A Landau-level droplet of nine spin-polarized fermions at L = 62 with Gaussian repulsion: bounds from smaller clusters

Nine spin-polarized fermions in the plane are restricted to one Landau level, with orbitals of angular momentum 0, 1, 2, … and total angular momentum L = 62, which leaves 1,549 states. A pair of relative angular momentum m (odd) has the energy V_m = (9/10)^m, as for a Gaussian potential in the lowest level. Bound the least interaction energy E.

Bounds are rounded outwards (lower ones down, upper ones up), the certificate's constant down, and the first term of each S(x) up. Gaps come from the printed numbers.

The energy is Σ V_m n_m, where n_m ≥ 0 is the mean number of pairs with that m, so conditions on the n_m bound it from below. The m of the 36 pairs sum to 9/2 times the part of L that isn't in the centre of mass, so Σ m n_m ≤ 9·62/2 = 279, a mean m ≤ 31/4. The optimum, on the convex hull of V_m, is n₇ = 22.5 and n₉ = 13.5, with V₇ ≈ 0.4783 and V₉ ≈ 0.3874, so E ≥ 22.5·0.4783 + 13.5·0.3874 → 15.99.

The guiding-centre structure factor at wave number √x is a mean square. Averaged over directions, that says S(x) = 4.5 exp(x/2) + Σ n_m L_m(x) ≥ 0, with Laguerre's L_m. With the first term rounded up, that optimum has S(0.4) ≈ 5.5 + 22.5·(−0.458) + 13.5·(−0.492) ≈ −11.4. Imposing it at 19 points up to x = 5 gives 17.97, at n₁ ≈ 8.14, n₃ ≈ 1.78, n₅ ≈ 1.65, n₇ ≈ 8.26, n₁₁ ≈ 5.40 and n₁₃ ≈ 10.78 (rounded afterwards). The rounded certificate is V_m ≥ 0.8399 − 0.0397 m + 0.189 L_m(0.4) + 0.00241 L_m(2) + 0.00582 L_m(2.5) + 0.000634 L_m(5) for m = 1, 3, …, 61, so E ≥ 36·0.8399 − 0.0397·279 − 0.189·5.5 − 0.00241·12.24 − 0.00582·15.71 − 0.000634·54.83 ≥ 17.96. The unrounded certificate, which isn't printed, proves the stronger 17.97.

Clusters give another bound. Let e_k(M) be the least energy of k particles with angular momentum M. Any k of the nine have the same energy per pair as the whole, and a mean internal M ≤ 62(k − 1)/8, so the lower convex hull of e_k over all M ≤ 62 bounds that energy. Only M near the mean are listed, but the hull also takes in the others, bounded by diagonalization or by the hull for k − 1.
k = 3, mean M ≤ 31/2: for M = 11 to 20, e₃ ≥ 1.7532, 1.6209, 1.6209, 1.5152, 1.3897, 1.3897, 1.3093, 1.1914, 1.1914, 1.1313. The hull rests on M = 15 and 18, so E ≥ (36/3)·[(5/6)·1.3897 + (1/6)·1.1914] ≥ 16.27.
k = 4, mean M ≤ 93/4: for M = 19 to 28, e₄ ≥ 3.2917, 3.1792, 3.068, 2.9384, 2.9278, 2.8208, 2.7197, 2.5977, 2.5977, 2.5064. The hull rests on M = 22 and 26, so E ≥ (36/6)·[(11/16)·2.9384 + (5/16)·2.5977] ≥ 16.99.

From above, the best single configuration, in the orbitals 2, 4, 5, 6, 7, 8, 9, 10, 11, has n₁, n₃, …, n₁₅ ≈ 7.07, 4.55, 3.93, 4.15, 4.24, 3.71, 3.18, 2.42 and, from all its unrounded n_m, E ≤ 18.51. Diagonalization gives 6.80, 4.45, 3.95, 4.29, 4.39, 3.68, 3.26, 2.38 and E ≤ 18.34.
bound | largest matrix | E ≥ | gap/18.34 | time
pairs | 1 | 15.99 | 13% | –
pairs and S(x) | 1 | 17.97 | 2.0% | 30 ms
k = 3 | 33 | 16.27 | 11% | 10 ms
k = 4 | 321 | 16.99 | 7.4% | 0.1 s

For L = 59 to 64, the best of these methods, rerun at each L, put E in [18.51, 18.90], [18.33, 18.70], [18.15, 18.51], [17.97, 18.34], [17.80, 18.10], [17.62, 18.08].